Casimir bounds for spins 1 on a polyhedron of 2 triangles, 2 quadrilaterals and 6 pentagons

All 14 sites have spin s = 1. H = Σ J Sᵢ·Sⱼ over 22 bonds:
J = 2 on 1–5, 1–7, 3–4, 4–12, 5–6, 6–7, 8–9, 8–14, 10–11
J = 1 on 5–7
J = −1 on 1–2, 2–3, 2–9, 3–11, 4–5, 6–13, 7–8, 9–10, 10–14, 11–12, 12–13, 13–14
Bound E₀, the lowest of its 4,782,969 energies, by splitting H into solvable pieces.

Bounds are rounded outwards (lower ones down, upper ones up). Gaps, the slack and its shares come from the printed numbers.

If H is a sum of pieces, E₀ is at least the sum of their lowest eigenvalues. S(A) sums the spins on the sites A, so S(A)² = Σ s(s+1) + 2Σ Sᵢ·Sⱼ. Two such spins of sizes a and b, coupled to c (written a ⊗ b → c), have S(A)·S(B) = [c(c+1) − a(a+1) − b(b+1)]/2. Images are under the 4 symmetries generated by (3 9)(4 8)(5 7)(10 11)(12 14) and (1 6)(2 13)(3 12)(9 14).

Minimizing each bond, E₀ ≥ −12×1×1 − 9×2×1×(1 + 1) − 1×(1 + 1) = −50. That would need S₅·S(1,6,7) = −3×2 = −6, below its minimum −4.

A star is a site with some of its neighbours. A linear program shares the couplings among stars:
  0.5 S₅·S(1,6,7) ≥ −0.5×1×(3 + 1) = −2; likewise S₇·S(1,5,6)
  1.5 S₁·S(5,7) ≥ −1.5×1×(2 + 1) = −4.5; likewise S₆·S(5,7)
  2 S₄·S(3,12) ≥ −2×1×(2 + 1) = −6; likewise S₈·S(9,14)
  −S₁·S₂ ≥ −1×1 = −1; likewise S₆·S₁₃
  −S₂·S₃ ≥ −1×1 = −1; likewise S₂·S₉, S₁₂·S₁₃ and S₁₃·S₁₄
  −S₃·S₁₁ ≥ −1×1 = −1; likewise S₉·S₁₀, S₁₀·S₁₄ and S₁₁·S₁₂
  −S₄·S₅ ≥ −1×1 = −1; likewise S₇·S₈
  2 S₁₀·S₁₁ ≥ −2×1×(1 + 1) = −4
Pairs in several pieces get their full J: 1.5 + 0.5 = 2 on 1–5; 2×0.5 = 1 on 5–7 (and pairs equivalent by symmetry). So E₀ ≥ −2×2 − 2×4.5 − 2×6 − 2×1 − 4×1 − 4×1 − 2×1 − 4 = −41. No weights do better: ⟨Sᵢ·Sⱼ⟩ = 1 on 1–2, 2–3, 2–9, 3–11, 4–5, 6–13, 7–8, 9–10, 10–14, 11–12, 12–13, 13–14; −1.5 on 1–5, 1–7, 3–4, 4–12, 5–6, 6–7, 8–9, 8–14; −1 on 5–7; −2 on 10–11 obeys all such inequalities at this energy. But it makes S(1,5,7)² = 6 + 2×(−2×1.5 − 1) = −2, below its minimum 0.

Adding triangles:
  1.5 S₁·S(5,7) ≥ −1.5×1×(2 + 1) = −4.5; likewise S₆·S(5,7)
  0.25 S(1,5,7)² ≥ 0; likewise S(5,6,7)²
  2 S₄·S(3,12) ≥ −2×1×(2 + 1) = −6; likewise S₈·S(9,14)
  −S₁·S₂ ≥ −1×1 = −1; likewise S₆·S₁₃
  −S₂·S₃ ≥ −1×1 = −1; likewise S₂·S₉, S₁₂·S₁₃ and S₁₃·S₁₄
  −S₃·S₁₁ ≥ −1×1 = −1; likewise S₉·S₁₀, S₁₀·S₁₄ and S₁₁·S₁₂
  −S₄·S₅ ≥ −1×1 = −1; likewise S₇·S₈
  2 S₁₀·S₁₁ ≥ −2×1×(1 + 1) = −4
Pairs in several pieces get their full J: 1.5 + 0.5 = 2 on 1–5; 2×0.5 = 1 on 5–7 (and pairs equivalent by symmetry). Subtract the squares' s(s+1) terms, 1.5×2 = 3. So E₀ ≥ −2×4.5 − 2×6 − 2×1 − 4×1 − 4×1 − 2×1 − 4 − 3 = −40. Bicliques such as S(1,6)·S(5,7) gain nothing.

S(A)², S(B)² and S(A)·S(B) commute, so mixed pieces are solvable too, bonded or not:
  −(25/144) S(10,11)·S(2,3,13,14) + (53/144) S(10,11)² is least at 0 ⊗ 4 → 4: −(25/144)×0 + (53/144)×0 = 0 [2 images]
  −(1/12) S₂·S(3,9,10,11) + (1/48) S(3,9,10,11)² is least at 1 ⊗ 2 → 3: −(1/12)×2 + (1/48)×6 = −1/24 [2 images]
  −(1/48) S(2,3)·S(9,11) + (1/288) S(2,3)² + (1/96) S(9,11)² is least at 2 ⊗ 2 → 4: −(1/48)×4 + (1/288)×6 + (1/96)×6 = 0 [4 images]
  2 S₁·S(5,7) + (1/4) S(5,7)² is least at 1 ⊗ 2 → 1: 2×(−3) + (1/4)×6 = −9/2 [2 images]
  −(65/72) S₃·S(2,11) + (65/288) S(2,11)² is least at 1 ⊗ 2 → 3: −(65/72)×2 + (65/288)×6 = −65/144 [4 images]
  2 S₄·S(3,12) ≥ −2×1×(2 + 1) = −6; likewise S₈·S(9,14)
  (1/9) S₁₀·S(3,11) + (1/36) S(3,11)² is least at 1 ⊗ 2 → 1: (1/9)×(−3) + (1/36)×6 = −1/6 [4 images]
  −S₁·S₂ ≥ −1×1 = −1; likewise S₆·S₁₃
  −S₄·S₅ ≥ −1×1 = −1; likewise S₇·S₈
Pairs in several pieces get their full J: 1/144 − 1/48 − 1/12 − 65/72 = −1 on 2–3; 65/144 − 1/48 − 1/12 − 2×25/144 = 0 on 2–10; 1/24 − 2×1/48 = 0 on 3–9; 1/9 + 1/24 + 1/48 − 25/144 = 0 on 3–10; 1/18 + 1/24 − 1/48 − 25/144 − 65/72 = −1 on 3–11; 2×1/2 = 1 on 5–7; 2×53/72 + 4×1/9 + 2×1/24 = 2 on 10–11 (and pairs equivalent by symmetry). Subtract the squares' s(s+1) terms, (43/9)×2 = 86/9. So E₀ ≥ −2×1/24 − 2×9/2 − 4×65/144 − 2×6 − 4×1/6 − 2×1 − 2×1 − 86/9 = −334/9.

Any state's mean energy bounds E₀ from above. A collinear state with 4, 5, 7, 8 down frustrates 5–7, 10–11 and gives −8×2 − 12×1 + 1 + 2 = −25. In a coupled state Sᵢ acts as gᵢS(A) (projection theorem), with g = 1 at first. Joining A to B adds the energy K times the product S(A)·S(B), where K = Σ J gᵢgⱼ over the bonds between them:
  Align S(1,6) to 2: g = 1/2.
  Align S(3,12) to 2: g = 1/2.
  Align S(9,14) to 2: g = 1/2.
  S(3,12) with S₄, 2 ⊗ 1 → 1: product (2 − 6 − 2)/2 = −3, K = 2×2×(1/2) = 2, energy −6; g scales by (6 − 3)/2 = 3/2 and −1/2.
  S₁₀ with S₁₁, 1 ⊗ 1 → 0: product (0 − 2 − 2)/2 = −2, K = 2, energy −4.
  S(1,6) with S(3,4,12), 2 ⊗ 1 → 3: product (12 − 6 − 2)/2 = 2, K = 0, energy 0; g scales by (6 + 2)/12 = 2/3 and 1/3.
  S(1,3,4,6,12) with S₅, 3 ⊗ 1 → 2: product (6 − 12 − 2)/2 = −4, K = 2×2×(1/3) − 1×(−1/6) = 1.5, energy −6; g scales by (12 − 4)/6 = 4/3 and −1/3.
  S₈ with S(9,14), 1 ⊗ 2 → 1: product (2 − 2 − 6)/2 = −3, K = 2×2×(1/2) = 2, energy −6; g scales by (2 − 3)/2 = −1/2 and 3/2.
  S(1,3,4,5,6,12) with S₁₃, 2 ⊗ 1 → 3: product (12 − 6 − 2)/2 = 2, K = −1×(4/9) − 1×(1/3) = −7/9, energy −14/9; g scales by (6 + 2)/12 = 2/3 and 1/3.
  S(1,3,4,5,6,12,13) with S(8,9,14), 3 ⊗ 1 → 4: product (20 − 12 − 2)/2 = 3, K = −1×(1/3)×(3/4) = −0.25, energy −0.75; g scales by (12 + 3)/20 = 3/4 and 1/4.
  S(1,3,4,5,6,8,9,12,13,14) with S₇, 4 ⊗ 1 → 3: product (12 − 20 − 2)/2 = −5, K = 2×2×(2/9) + 1×(−1/6) − 1×(−1/8) = 61/72, energy −305/72; g scales by (20 − 5)/12 = 5/4 and −1/4.
  S(1,3…9,12,13,14) with S₂, 3 ⊗ 1 → 4: product (20 − 12 − 2)/2 = 3, K = −1×(5/18) − 1×(5/24) − 1×(15/64) = −415/576, energy −415/192.
So E₀ ≤ −3×6 − 4 − 14/9 − 0.75 − 305/72 − 415/192 = −1965/64, with S = 4 carried by S(1…9,12,13,14).

method | certified E₀ | relative gap to −33.523
22 bonds | ≥ −50.000 | 49%
+ 70 stars | ≥ −41.000 | 22%
+ 2 triangles | ≥ −40.000 | 19%
+ 3 bicliques | ≥ −40.000 | 19%
24 pieces as above | ≥ −37.112 | 11%
best mixed pieces found on pairs, ≤ 6 connected sites, stars or bicliques (0.3 s) | ≥ −36.967 | 10%
SDP, ⟨O†O⟩ ≥ 0 for O linear in the spins (32 moments, <0.1 s) | ≥ −53.809 | 61%
SDP, O quadratic (1179 moments, 2 s) | ≥ −33.865 | 1.0%
collinear | ≤ −25.000 | 25%
coupled | ≤ −30.703 | 8.4%
matrix-product state (80 multiplets kept, S = 4, 2 s) | ≤ −33.523 | 0

Uncertified ⟨Sᵢ·Sⱼ⟩, averaged over images, in the matrix-product state (coupled state in brackets): 0.835 (0.861) on 1–2, −1.390 (−1.222) on 1–5, 0.809 (0.686) on 2–3, −1.440 (−1.500) on 3–4, 0.547 (0.000) on 3–11, 0.667 (0.646) on 4–5, 0.978 (0.833) on 5–7, −1.717 (−2.000) on 10–11. The last split's slack, −33.523 + 37.112 = 3.589, divides among its pieces by how far their means in that state (from unrounded correlations) exceed their minima:
piece | mean | minimum | share with images
2 S₁·S(5,7) + 0.25 S(5,7)² | −4.07 | −4.5 | 24%
−(65/72) S₃·S(2,11) + (65/288) S(2,11)² | −0.265 | −65/144 | 21%
−S₄·S₅ | −0.67 | −1 | 18%
2 S₄·S(3,12) | −5.76 | −6 | 13%
−S₁·S₂ | −0.835 | −1 | 9%
(1/9) S₁₀·S(3,11) + (1/36) S(3,11)² | −0.095 | −1/6 | 8%
−(25/144) S(10,11)·S(2,3,13,14) + (53/144) S(10,11)² | 0.075 | 0 | 4%
−(1/48) S(2,3)·S(9,11) + (1/288) S(2,3)² + (1/96) S(9,11)² | 0.013 | 0 | 1%
−(1/12) S₂·S(3,9,10,11) + (1/48) S(3,9,10,11)² | −0.031 | −1/24 | 1%
Rounding makes the shares total 99%.